Searching for the best lower bound from a fixed number of operators: one C–Cl σ bond and three lone pairs of allyl chloride with its C3–Cl bond stretched to 2.35 Å

Allyl chloride (C₃H₅Cl, SMILES C=CCCl, with its heavy atoms numbered from the left), with its C3–Cl bond stretched from 1.80 to 2.35 Å. We keep 8 electrons in 5 atom-centred combinations of RHF/6-31G* orbitals, and freeze the other 32. They are 1 = s(Cl), 2 = p(C3→Cl), 3 = p(Cl→C3), 4 = p(Cl), 5 = p′(Cl).

Let a_p and b_p remove an up and a down electron from orbital p, and E_pq = a_p†a_q + b_p†b_q. Then H = Σ h_pq E_pq + ½ Σ (pq|rs) (E_pq E_rs − δ_qr E_ps) is defined by these rounded integrals, with h_pq = h_qp and (pq|rs) = (qp|rs) = (rs|pq). Any others are set to zero. That can drop small repulsion integrals, apart from their mean field, which we add to h. With that and the rounding, this H is only a model of the active space. Energies are in millihartree.
h11 = −4195, h22 = −2034, h33 = −3602, h44 = −3534, h55 = −3535, h12 = −74, h13 = −200, h23 = −150, h24 = −1, h25 = −1
(11|11) = 592, (11|22) = 227, (11|33) = 506, (11|44) = 520, (11|55) = 520, (22|22) = 625, (22|33) = 294, (22|44) = 237, (22|55) = 237, (33|33) = 551, (33|44) = 468, (33|55) = 468, (44|44) = 518, (44|55) = 461, (55|55) = 519
(12|12) = 2, (13|13) = 92, (14|14) = 109, (15|15) = 109, (23|23) = 8, (34|34) = 33, (35|35) = 33, (45|45) = 29
(11|12) = 7, (11|13) = −29, (11|23) = −6, (22|12) = −16, (22|13) = 46, (22|23) = −5, (33|12) = 3, (33|13) = 52, (33|23) = 8, (44|12) = 3, (44|13) = 16, (55|12) = 3, (55|13) = 16
(12|13) = −7, (13|23) = 10, (14|34) = 18, (15|35) = 18

E₀ is the lowest energy of this finite-basis H for 8 electrons with total spin 0. ⟨H⟩ is linear in the moments γ_pq = ⟨E_pq⟩ and Γ(pq|rs) = ⟨E_pq E_rs⟩ − δ_qr γ_ps, the spin-free one- and two-electron reduced density matrices (RDMs). As H is real, we can take the state to be real, with γ_pq = γ_qp and Γ(pq|rs) = Γ(rs|pq) = Γ(qp|sr). Minimizing ⟨H⟩ over all values of the moments that meet a chosen set of necessary conditions is a semidefinite program, and gives a lower bound (the variational 2-RDM method, or bootstrap).

Our operators are the excitations E_pq, the triplet excitations M_pq = √6 b_p†a_q, the singlet pairs S_pq = b_q a_p + b_p a_q, the triplet pairs T_pq = √6 a_q a_p, the hole pairs S† and T†, and c_p = √2 a_p and c†. The square roots only clear fractions. Averaging a state over all directions of its spin leaves γ and Γ unchanged, so we always do so, for trial states too. Then γ and Γ determine the averages of our operators' products. Normal ordering gives
⟨M_pq†M_rs⟩ = 3δ_pr γ_qs − Γ(qp|rs) − 2Γ(qs|rp)
⟨S_pq†S_rs⟩ = Γ(pr|qs) + Γ(ps|qr)
For holes, add 2δ_pq w_rs + 2δ_rs w_pq − δ_ps w_rq − δ_rq w_ps to each Γ(pq|rs), where w = δ − γ.

The N-representability conditions that we impose are:
- Sum rules, two for the number of electrons and one for the total spin: Σ γ_pp = 8, Σ_r Γ(pq|rr) = 7γ_pq and Σ_r Γ(pr|rq) = −2γ_pq.
- Box bounds: 0 ≤ γ_pp ≤ 2, 0 ≤ Γ(pp|qq) ≤ 4, and any other γ is within ±1 and Γ within ±2.
- ⟨A†A⟩ ≥ 0 for each single operator A above.
- The square O†O has ⟨O†O⟩ ≥ 0 for every real combination O of the operators in a chosen basis, so that their moment matrix ⟨A†B⟩ is positive semidefinite. It has a block for each type of operator, and the constant 1 counts as type E. Complete blocks give the P (S, T), Q (S†, T†) and G (E, M) conditions. With only two holes, Q alone would already be exact.

This H is small enough to diagonalize, so we do that first. To make a trial state, we take the main kets of the exact lowest state, and optimize and round their amplitudes. This trial state, which we don't normalize, gives an upper bound. In its kets, pq creates the singlet pair a_p†b_q† + a_q†b_p†, and pp creates a_p†b_p†.
ψ = 100|11 33 44 55⟩ + 86|11 23 44 55⟩ + 33|11 22 44 55⟩ − 3|12 33 44 55⟩ − 2|13 22 44 55⟩ − 2|22 33 44 55⟩
Its energy is U ≈ −16835.816, and its correlation energy, counted from the determinant of its most occupied natural orbitals, is 21. The orbitals hold 2.00, 0.66, 1.34, 2.00 and 2.00 electrons. By the gap we mean U minus the lower bound, and by a gain or loss a rise or fall of the lower bound. We also solve with complete blocks beforehand, and use that bound and E₀ to judge our progress and decide when to stop.

We start with these operators in the basis:
Complete blocks: S, T
The bound is then −17910.

We may add 12 operators, and want the smallest gap. We first choose them greedily. At each step we look for single operators or small groups that would rule out the current minimizer, and shortlist them, mainly by cheap estimates that use ψ. We try each candidate by solving again, and keep the one that raises the bound most per operator. Those that we show or work through are picked afterwards: the winner, and a sample that favours large gains and violations. Choices are made before rounding, and ties or very near ties are broken arbitrarily. Gains, losses and computed bounds follow from the rounded gaps, so a very small gain or loss shows as zero. Moments, matrix entries, weights and other diagnostics are each rounded from unrounded values, so they can disagree in the last digits, or show as zero when small. Numbers are computed in floating point unless they are called proved. Proved bounds are rounded outwards, and the windows between them come from the printed numbers, as do percentages. By the minimizer we mean the optimal moments, taken near their analytic centre if they aren't unique.

The dual solution is a certificate: it writes ⟨H⟩ as the bound plus nonnegative terms, such as weighted squares. A term's slack is its value in ψ, so the slacks add up to the gap and show where the bound, or ψ, falls short. In a tight certificate, an operator's square can therefore have a large weight only if the operator nearly annihilates ψ. A certificate's split into squares isn't unique, so squares that we quote in different places can come from different splits. If a square averages to −v at the minimizer, forcing it up to zero should raise the bound by about kv²/2, where k is its stiffness. A new operator often gains more than that, since it allows other squares too. One extra solve gives the stiffness of every square: 1/k = gᵀ(∇²Φ)⁻¹g, where g is the gradient of that average with respect to the independent moments, and Φ = −μ Σ log det is the interior-point solver's barrier, summed over the blocks and scalar inequalities, at the central path's point with μ = gap/200. These estimates can be a poor guide, so we leave them out at steps where box bounds account for much of the gap.

Step 1. The gap is 1074. We try 22 candidates, and show 8.
Slack in each block or other part of the certificate, leaving out any that rounds to zero: box bounds 190, single operators 57, S 734, T 93.
Terms with most slack, taking at most one from each block: the square of S11 − 0.37 S13 + 0.34 S55 + 0.34 S44 + … with weight 89 has 459.
The off-diagonal moments that lower the minimizer's energy most, relative to ψ, are Γ(13|13) = −1.99 (−0.01 in ψ; coefficient 92 in ⟨H⟩, counting every term with this moment), γ13 = 0.40 (0.02 in ψ; coefficient −400 in ⟨H⟩) and Γ(14|14) = −1.42 (0.00 in ψ; coefficient 109 in ⟨H⟩).
add | lowest eigenvector of the enlarged matrix | eigenvalue −v | eigenvector's square in ψ | k | kv²/2 | gain
E11, E13 | 0.9 E13 − 0.4 E11 | −0.70 | 0.50 | 2400 | 588 | 280
M11, M31 | 0.7 M11 + 0.7 M31 | −4.2 | 0.94 | 140 | 1235 | 288
M11, M31, M33 | 0.7 M31 − 0.6 M33 + 0.4 M11 | −6.9 | 1.5 | 25 | 595 | 288
M13, M31 | 0.7 M13 − 0.7 M31 | −6.0 | 1.0 | 12 | 216 | 71
M14, M34, M41 | 0.6 M14 − 0.6 M41 + 0.5 M34 | −6.2 | 0.56 | 18 | 346 | 147
M31, M33 | 0.7 M31 − 0.7 M33 | −5.4 | 1.9 | 19 | 277 | 81
S13†, S55† | 0.7 S13† + 0.7 S55† | −2.0 | <0.01 | 150 | 300 | 81
T12†, T23† | 0.7 T12† − 0.7 T23† | −4.0 | 0 | 85 | 680 | 240
We keep M11 and M31.

In tables, O combines the new operators, and perhaps some already in the basis, so that its square has a negative average at the minimizer.

Step 2. The gap is 786. We try 29 candidates, and show 7.
Terms with most slack: the square of S11 + 0.49 S44 + 0.49 S55 + 0.37 S33 + … with weight 58 has 356; 44(2 − Γ(13|44)) has 87; 44(2 − Γ(13|55)) has 87.
Off the diagonal, the energy is lowered most by Γ(13|13) = −1.95 (−0.01 in ψ; coefficient 92 in ⟨H⟩), Γ(13|22) = −1.82 (0.01 in ψ; coefficient 92 in ⟨H⟩) and Γ(14|14) = −1.32 (0.00 in ψ; coefficient 109 in ⟨H⟩).
The minimizer has Γ(11|33) = 3.98 (2.69 in ψ) and Γ(12|41) = −1.09 (0.00 in ψ; coefficient 0 in ⟨H⟩). For A = M11, B = M31 and C = M24,
⟨A†A⟩ = 3γ11 − 3Γ(11|11) = 0.00
⟨A†B⟩ = −3Γ(11|13) = 0.00, ⟨B†B⟩ = 3γ11 − 2Γ(11|33) − Γ(13|31) = 0.02
⟨A†C⟩ = −Γ(11|24) − 2Γ(12|41) = 0.44, ⟨B†C⟩ = −Γ(13|24) − 2Γ(14|23) = 0.50, ⟨C†C⟩ = 3γ44 − 2Γ(22|44) − Γ(24|42) = 1.50
So O = A + B − 0.5C has ⟨O†O⟩ = −0.55, against 2.9 in ψ.
Adding M24 gains 0.
Other candidates:
add | O | ⟨O†O⟩ | in ψ | gain
E13, E31, E55 | E13 + E31 − 0.7 E55 | −8.3 | 2.5 | 127
M12 | M12 − M31 | −4.5 | 2.0 | 7
M13 | M13 − M31 | −12 | 1.9 | 103
M13, M21, M23 | M13 − M31 − 0.6 M21 + 0.6 M23 | −23 | 1.2 | 209
M23 | M31 − 0.6 M23 | −2.2 | 2.8 | 8
T12†, T23† | T12† − T23† | −7.9 | 0 | 222
We keep T12† and T23†. The new certificate has T12† in the square of T12† − 0.25 T23†, with weight 149, and its cross terms with T12† supply 76 of the coefficient 92 of Γ(13|22) in ⟨H⟩.

Step 3. The gap is 564. We try 37 candidates, and show 13.
Slack by part: box bounds 2, single operators 27, M 10, S 500, T 25.
Terms with most slack: the square of S11 + 0.45 S44 + 0.45 S55 + 0.36 S33 + … with weight 61 has 364.
(a) The minimizer has Γ(11|33) = 3.47 (2.69 in ψ), Γ(11|22) = 2.00 (1.31 in ψ), Γ(11|23) = 2 (1.77 in ψ; coefficient −12 in ⟨H⟩), γ11 = 1.99, Γ(12|21) = −0.99, Γ(12|31) = −0.83 and Γ(13|31) = −1.73. For O = M31 + 0.7 M21,
⟨O†O⟩ = [3γ11 − 2Γ(11|33) − Γ(13|31)] + 0.49[3γ11 − 2Γ(11|22) − Γ(12|21)] − 1.4[2Γ(11|23) + Γ(12|31)] = 0.76 + 1.45 − 4.44 = −2.23, against 0.23 in ψ.
Adding M21 would give the enlarged matrix the lowest eigenvalue −2.0, whose eigenvector's square has stiffness 29, which suggests a gain of 58. It gains 27.
(b) The minimizer has γ12 = 0.51 (−0.01 in ψ; coefficient −148 in ⟨H⟩), Γ(13|32) = −1.50 (0.00 in ψ; coefficient 20 in ⟨H⟩), Γ(22|33) = 1.74 (0.57 in ψ), γ22 = 1.00, Γ(12|33) = 0.04 and Γ(23|32) = −0.48. For O = M32 − 0.9 M31,
⟨O†O⟩ = [3γ22 − 2Γ(22|33) − Γ(23|32)] + 0.81[3γ11 − 2Γ(11|33) − Γ(13|31)] − 1.8[3γ12 − 2Γ(12|33) − Γ(13|32)] = 0.00 + 0.62 − 5.31 = −4.69, against 1.8 in ψ.
Adding M32 would give eigenvalue −2.6 and stiffness 8.2, so we expect 28. It gains 34.
Gains from other candidates: E14 and E41 → 56; M13 → 27; M15 → 0; M22 → 5; M42 → 1; M44 → 6; M54 → 0; S11† and S44† → 57; S11† and S55† → 57; T14† → 0; c2† and c3† → 15.
We keep M32, which moves an electron from p(C3→Cl) to p(Cl→C3) and flips its spin. The new certificate has M32 in the square of M32 + 0.22 M11 − 0.22 M31, with weight 33, and its cross terms with M32 supply 14 of the coefficient 20 of Γ(13|32) in ⟨H⟩.

Step 4. The gap is 530. We try 36 candidates, and show 8.
Off the diagonal, the energy is lowered most by Γ(14|14) = −1.52 (0.00 in ψ; coefficient 109 in ⟨H⟩), Γ(15|15) = −1.52 (0.00 in ψ; coefficient 109 in ⟨H⟩) and γ13 = 0.34 (0.02 in ψ; coefficient −400 in ⟨H⟩).
The minimizer has Γ(15|15) = −1.52 (0.00 in ψ; coefficient 109 in ⟨H⟩), γ11 = 1.99, γ55 = 1.62, Γ(11|55) = 3.24 and Γ(15|51) = −1.62. For O = M15 − 0.9 M51,
⟨O†O⟩ = [3γ55 − 2Γ(11|55) − Γ(15|51)] + 0.81[3γ11 − 2Γ(11|55) − Γ(15|51)] + 5.4Γ(15|15) = 0.00 + 0.90 − 8.21 = −7.31, against less than 0.01 in ψ.
Adding M15 and M51 would give eigenvalue −5.8 and stiffness 2.2, so we expect 37. They gain 51, and separately they gain 0 and 0.
Other candidates:
add | eigenvector | −v | in ψ | k | kv²/2 | gain
E14, E41 | 0.7 E14 + 0.7 E41 | −1.3 | <0.01 | 150 | 127 | 51
M13 | 0.7 M13 − 0.6 M31 − 0.2 M11 − 0.2 M32 | −4.2 | 0.79 | 6.2 | 55 | 49
M21 | 0.8 M31 + 0.6 M21 − 0.1 M11 + … | −1.2 | 0.16 | 22 | 16 | 6
M22 | 0.8 M32 − 0.5 M31 + 0.3 M22 − 0.2 M11 | −0.15 | 0.53 | 77 | 1 | 3
M35 | 0.6 M35 − 0.6 M32 + 0.3 M31 − 0.2 M11 | −1.7 | 1.1 | 3.6 | 5 | 0
T24† | 0.7 T24† + 0.6 T23† − 0.3 T12† | −2.6 | 0 | 3.7 | 13 | 0
c2†, c3† | 0.8 c3† + 0.6 c2† | −0.34 | 0.052 | 770 | 45 | 15
We keep M13, which moves an electron from p(Cl→C3) to s(Cl) and flips its spin. Since M13 puts an electron into the nearly full s(Cl), it nearly annihilates ψ, and its square averages to only 0.0030 there. The new certificate has M13 in the square of M11 − 0.61 M13 + 0.51 M32 + 0.2 M31, with weight 26, and its cross terms with M13 supply 19 of the coefficient 92 of Γ(13|13) in ⟨H⟩.

Step 5. The gap is 481. We try 35 candidates, and show 14.
(a) The minimizer has Γ(12|13) = 0.49 (0.01 in ψ; coefficient −14 in ⟨H⟩) and Γ(11|22) = 2.02 (1.31 in ψ). For A = M21, B = M13 and C = M31,
⟨A†A⟩ = 3γ11 − 2Γ(11|22) − Γ(12|21) = 2.83
⟨A†B⟩ = −3Γ(12|13) = −1.48, ⟨B†B⟩ = 3γ33 − 2Γ(11|33) − Γ(13|31) = 0.09
⟨A†C⟩ = −2Γ(11|23) − Γ(12|31) = −3.06, ⟨B†C⟩ = −3Γ(13|13) = 0.43, ⟨C†C⟩ = 3γ11 − 2Γ(11|33) − Γ(13|31) = 2.02
So O = A + 0.9B + 0.8C has ⟨O†O⟩ = −2.7, against 1.0 in ψ.
Adding M21 would give eigenvalue −1.3 and stiffness 8.1, so we expect 7. It gains 14.
(b) The minimizer has Γ(14|14) = −1.75 (0.00 in ψ; coefficient 109 in ⟨H⟩), γ11 = 1.97, γ44 = 1.84, Γ(11|11) = 1.94 and Γ(44|44) = 1.68. For O = S11† + S44†,
⟨O†O⟩ = [4 − 4γ11 + 2Γ(11|11)] + [4 − 4γ44 + 2Γ(44|44)] + 4Γ(14|14) = 0.00 + 0.00 − 7.00 = −7.00, against less than 0.01 in ψ.
Adding S11† and S44† would give eigenvalue −3.5 and stiffness 82, so we expect 502, except that a gain can't exceed the gap. They gain 96.
Gains from other candidates: E14 and E41 → 87; M14 → 0; M33 → 16; M41 → 0; M43 → 0; M45 and M54 → 55; M51 → 0; M52 → 0; M53 → 0; S11† and S55† → 96; T24† and T25† → 2; T25† → 0.
We keep S11† and S44†. Since S11† puts an electron into the nearly full s(Cl), it nearly annihilates ψ, and its square averages to only 0.0006 there. The new certificate has S11† in the square of S11† + 0.16 S44†, with weight 121, and its cross terms with S11† supply 80 of the coefficient 109 of Γ(14|14) in ⟨H⟩.

Steps 6 to 9, showing only what we keep:
step | gap | add | O | ⟨O†O⟩ | in ψ | gain
6 | 385 | S55† | S11† + S55† | −7.9 | <0.01 | 171
7 | 214.4 | M21 | M31 + 0.7 M21 | −2.4 | 0.23 | 27.3
8 | 187.1 | M12 | M11 − M12 | −3.2 | <0.01 | 70.0
9 | 117.1 | M33 | M12 + M32 − 0.6 M33 | −1.1 | 0.06 | 20.2

With 12 operators added, the bound is −16932.7 and the gap is 96.9.

Later choices can make earlier ones redundant, so we next try swaps. We take out each of the added operators in turn, try up to 20 likely others in its place, and list the best of them. For up to seven rounds we make the best swap, unless it gains very little. After the first round, a table may show only the best swap and a random sample of the others.

Swap 1. The gap is 96.9.
Terms with most slack: the square of S13 + 0.88 S33 + 0.6 S44 + 0.6 S55 + … with weight 15 has 84.
take out | gap without it | put in | gap then
M11 | 255.7 | S13† | 163.6
M12 | 178.9 | M23 | 109.6
M13 | 219.3 | S33† | 109.2
M21 | 174.4 | M23 | 106.8
M31 | 314 | S33† | 214.0
M32 | 121.5 | S13† | 96.0
M33 | 117.1 | S13† | 97.0
S11† | 329 | S13† | 321
S44† | 289.3 | S13† | 277.2
S55† | 289.3 | S13† | 277.2
T12† | 138.8 | M22 | 108.3
T23† | 138.8 | M22 | 108.3
Without M32, the minimizer has Γ(14|34) = −0.60 (0.00 in ψ; coefficient 36 in ⟨H⟩), γ11 = 2.00, γ33 = 1.30, γ44 = 1.93, Γ(11|33) = 2.60, Γ(13|31) = −1.30 and Γ(44|44) = 1.86. For O = S13† + S44†,
⟨O†O⟩ = [2 − γ11 − γ33 + Γ(11|33) + Γ(13|31)] + [4 − 4γ44 + 2Γ(44|44)] + 4Γ(14|34) = 0.00 + 0.00 − 2.40 = −2.40, against less than 0.01 in ψ.
We swap M32 for S13†.

Swap 2. The gap is 96.0.
Off the diagonal, the energy is lowered most by Γ(34|34) = −0.78 (0.00 in ψ; coefficient 33 in ⟨H⟩), Γ(35|35) = −0.78 (0.00 in ψ; coefficient 33 in ⟨H⟩) and Γ(13|22) = −0.11 (0.01 in ψ; coefficient 92 in ⟨H⟩).
take out | gap without it | put in | gap then
M13 | 196.1 | S33† | 60.2
M33 | 130.6 | S33† | 67.1
S13† | 121.5 | M32 | 96.9
S44† | 302 | M32 | 277.2
S55† | 302 | M32 | 277.2
T12† | 177.7 | M32 | 115.9
Without M13, the minimizer has Γ(13|13) = −1.48 (−0.01 in ψ; coefficient 92 in ⟨H⟩) and γ33 = 1.85 (1.34 in ψ). For A = S11† and B = S33†,
⟨A†A⟩ = 4 − 4γ11 + 2Γ(11|11) = 0
⟨A†B⟩ = 2Γ(13|13) = −2.95, ⟨B†B⟩ = 4 − 4γ33 + 2Γ(33|33) = 0.01
So O = A + B has ⟨O†O⟩ = −5.9, against 0.15 in ψ.
We swap M13 for S33†.

Swap 3. The gap is 60.2.
Slack by part: box bounds 8, single operators 11, M 3, S 33, S† 1, T 4.
Terms with most slack: the square of S22 + 0.17 S12 + 0.16 S33 − 0.16 S23 + … with weight 78 has 16; the square of S22† with weight 6.9 has 11.
take out | gap without it | put in | gap then
M31 | 204.2 | M13 | 98.7
M33 | 79.2 | M32 | 52.6
S11† | 365 | M13 | 345
S44† | 284.4 | M32 | 256.2
T12† | 160.3 | M32 | 94.9
T23† | 160.3 | M32 | 94.9
Without M33, the minimizer has Γ(13|22) = −0.60 (0.01 in ψ; coefficient 92 in ⟨H⟩), Γ(22|33) = 1.55 (0.57 in ψ), Γ(11|22) = 2.00 (1.31 in ψ), γ22 = 1.00, Γ(12|21) = −1.00, Γ(12|23) = −0.59 and Γ(23|32) = −0.10. For O = M12 − M32,
⟨O†O⟩ = [3γ22 − 2Γ(11|22) − Γ(12|21)] + [3γ22 − 2Γ(22|33) − Γ(23|32)] + 2[Γ(12|23) + 2Γ(13|22)] = 0.00 + 0.00 − 3.58 = −3.58, against 0.23 in ψ.
We swap M33 for M32.

Swap 4. The gap is 52.6.
Off the diagonal, the energy is lowered most by Γ(13|32) = −0.99 (0.00 in ψ; coefficient 20 in ⟨H⟩), γ23 = 0.899 (0.882 in ψ; coefficient −300 in ⟨H⟩) and γ13 = 0.025 (0.015 in ψ; coefficient −400 in ⟨H⟩).
take out | gap without it | put in | gap then
M11 | 211.0 | M13 | 127.3
M12 | 121.0 | S12† | 51.9
M21 | 119.5 | S12† | 105.4
M31 | 203.4 | S23† | 168.6
S11† | 361 | S23† | 336
S33† | 204.2 | M13 | 97.0
Without M12, the minimizer has Γ(13|23) = −0.56 (0.01 in ψ; coefficient 20 in ⟨H⟩), γ33 = 1.53 (1.34 in ψ), γ11 = 1.99, γ22 = 1.00, Γ(11|22) = 1.99, Γ(12|21) = −0.98 and Γ(33|33) = 1.06. For O = S12† + S33†,
⟨O†O⟩ = [2 − γ11 − γ22 + Γ(11|22) + Γ(12|21)] + [4 − 4γ33 + 2Γ(33|33)] + 4Γ(13|23) = 0.02 + 0.00 − 2.24 = −2.22, against 0.20 in ψ.
We swap M12 for S12†.

Swap 5. The gap is 51.9.
take out | gap without it | put in | gap then
M21 | 115.6 | S22† | 88.5
M31 | 197.9 | S23† | 115.1
M32 | 65.2 | S23† | 39.1
S11† | 391 | M12 | 353
T12† | 143.7 | S23† | 90.7
T23† | 143.7 | S23† | 90.7
Without M32, the minimizer has Γ(12|13) = 0.54 (0.01 in ψ; coefficient −14 in ⟨H⟩), γ11 = 2.00, γ22 = 1.00, γ33 = 1.35, Γ(11|11) = 2.00, Γ(22|33) = 1.35 and Γ(23|32) = 0.29. For O = S11† − 0.6 S23†,
⟨O†O⟩ = [4 − 4γ11 + 2Γ(11|11)] + 0.36[2 − γ22 − γ33 + Γ(22|33) + Γ(23|32)] − 2.4Γ(12|13) = 0.00 + 0.46 − 1.30 = −0.84, against 0.38 in ψ.
We swap M32 for S23†.

Swap 6. The gap is 39.1.
Slack by part: box bounds 1.2, single operators 4.8, M 5.2, S 9.5, S† 3.6, T 14.8.
Terms with most slack: the square of S22 + 0.34 S33 − 0.33 S23 − 0.24 S12 + … with weight 33 has 8; the square of T24 − T25 + 0.84 T35 − 0.84 T34 + … with weight 5.8 has 6; the square of M11 + 0.77 M31 + 0.62 M21 with weight 32 has 5.
Off the diagonal, the energy is lowered most by Γ(13|32) = −0.78 (0.00 in ψ; coefficient 20 in ⟨H⟩), Γ(12|22) = 0.13 (0.01 in ψ; coefficient −32 in ⟨H⟩), Γ(12|31) = −0.66 (−0.88 in ψ; coefficient −14 in ⟨H⟩) and Γ(12|44) = −0.48 (−0.02 in ψ; coefficient 6 in ⟨H⟩).
take out | gap without it | put in | gap then
M21 | 99.9 | S22† | 10.40
S12† | 119.2 | S22† | 41.3
S23† | 65.2 | T13† | 42.2
S33† | 182.3 | M13 | 98.6
S55† | 268.9 | S22† | 238.3
Without M21, the minimizer has γ22 = 1.01 (0.66 in ψ) and Γ(22|23) = 0.00 (0.22 in ψ; coefficient −10 in ⟨H⟩). For A = S22† and B = S23†,
⟨A†A⟩ = 4 − 4γ22 + 2Γ(22|22) = 0
⟨A†B⟩ = −2γ23 + 2Γ(22|23) = −1.88, ⟨B†B⟩ = 2 − γ22 − γ33 + Γ(22|33) + Γ(23|32) = 0.65
So O = A + 0.8B has ⟨O†O⟩ = −2.6, against 0.15 in ψ.
We swap M21 for S22†.

Swap 7. The gap is 10.40.
Terms with most slack: the square of S22 − 0.98 S12 − 0.66 S33 + 0.59 S13 + … with weight 33 has 2.2; the square of S12† + 0.91 S23† + 0.9 S22† + 0.38 S11† + … with weight 34 has 1.4; the square of M11 + 0.09 M31 with weight 140 has 1.4.
take out | gap without it | put in | gap then
M11 | 44.5 | T13† | 25.52
M31 | 44.5 | T13† | 25.52
S11† | 340 | M13 | 319
S12† | 47.7 | T13† | 22.36
S13† | 88.9 | M21 | 68.2
S22† | 99.9 | M21 | 39.1
S23† | 94.9 | M21 | 63.3
S33† | 167.7 | M13 | 84.1
S44† | 245.0 | M21 | 238.3
S55† | 245.0 | M21 | 238.3
T12† | 88.7 | M21 | 46.6
T23† | 88.7 | M21 | 46.6
These swaps would gain very little, if anything, so we stop.

A greedy search favours the blocks that it has already opened. So for each block that lacks more than 5 operators at the start, we also try filling it first, and using the others only once it stops gaining. In both stages we undo any last steps that gain little per operator. These are the operators picked, with the gap after each:
Block E first: E11 and E13 → 794; E22 → 646; E21 → 607; E31 → 556; E33 → 497; E14 and E41 → 390; E15 and E51 → 220.7; E12 → 176.9; E32 → 147.9.
Block M first: M11 and M31 → 786; M13 → 683; M21 → 623; M12 → 536; M14 and M41 → 430; M15 and M51 → 245.4; M32 → 205.2; M33 → 147.7; M22 → 120.4.
Block S† first: S11† and S13† → 896; S44† → 797; S55† → 664; S33† → 489; S12† and S22† → 320; S23† → 248.0; S14†, S15†, S34† and S35† → 49.7.
Block T† first: we end with the same operators as the greedy search.
We also try a beam search, with a tighter shortlist. It extends each basis by only its most promising candidates, and keeps the best four such bases of each size, counting those with equal gaps as one. It picks these, with the gap after each: M11 and M31 → 786; M13 → 683; T12† and T23† → 537; S11† and S44† → 423; S55† → 243.3; S33† → 230.0; S13† → 144.1; S22† and S23† → 47.6.

We can also work downwards, by completing blocks and then repeatedly dropping the new operators that the certificate needs least, until few enough are left:
blocks completed | new operators | gap with them all | left after pruning | gap
E | 26 | 3.62 | E12, E13, E14, E15, E22, E23, E31, E32, E33, E34, E35, E41 | 463
M | 25 | 3.30 | M12, M13, M14, M15, M21, M22, M23, M31, M32, M33, M41, M51 | 221.0
S† | 15 | 43.7 | S11†, S12†, S13†, S14†, S15†, S22†, S23†, S24†, S25†, S33†, S34†, S35† | 436
all | 86 | 0.120 | M11, M12, M13, M21, M22, M23, M31, M32, S11†, S22†, S23†, S44† | 280.0

The best choice that we kept is M11, M31, S11†, S12†, S13†, S22†, S23†, S33†, S44†, S55†, T12† and T23†, with a gap of 10.41 against the greedy 96.9. It has 7 operators in common with the greedy choice.

Completing every block, which gives all of P, Q and G, would leave a gap of 0.120. Adding the T1 and T2 conditions as well, ⟨O†O + OO†⟩ ≥ 0 for every cubic O, would leave 0.120.

The sum-of-squares certificate for the conditions that we chose, rounded to rational numbers and verified in exact arithmetic, proves E₀ ≥ −16846.23. These are some of its main squares:
weight | operator | slack
127 | S22 − 0.3 S23 − 0.27 S12 + 0.14 S13 + … | 0.8
50 | S12† + 0.53 S22† + 0.38 S23† − 0.36 S33† + … | 1.0
38 | S23† + 0.83 S33† + 0.66 S22† + 0.04 S44† + … | 0.3
24 | S23 − 0.97 S12 − 0.86 S33 + 0.62 S13 + … | 1.7
3.2 | T25 − 0.67 T35 − 0.03 T45 + … | 0.8
3.2 | T24 − 0.67 T34 + 0.03 T45 + … | 0.8
The operator S12 − 0.7 S13 takes an electron from the antibonding combination of p(C3→Cl) and p(Cl→C3), φ2 − 0.7φ3 (where φ_p is orbital p), which holds only 0.05 electrons. So its square averages to only 0.079 in ψ, against 0.66 for S12 alone.
The operator S22† + 1.5 S23† puts an electron into the bonding combination of p(C3→Cl) and p(Cl→C3), φ2 + 1.5φ3, which already holds 1.95 electrons. So its square averages to only 0.13 in ψ, against 1.5 for S22† alone.
The operator S23† + 0.7 S22† puts an electron into the bonding combination of p(Cl→C3) and p(C3→Cl), φ3 + 0.7φ2, which already holds 1.95 electrons. So its square averages to only 0.040 in ψ, against 1.1 for S23† alone.

With the trial state, we have proved −16846.23 ≤ E₀ ≤ −16835.81, a window of 10.42, or 50% of ψ's correlation energy. Our earlier diagonalization gave E₀ ≈ −16835.94, so the lower bound is off by 10.29 and the upper by 0.13.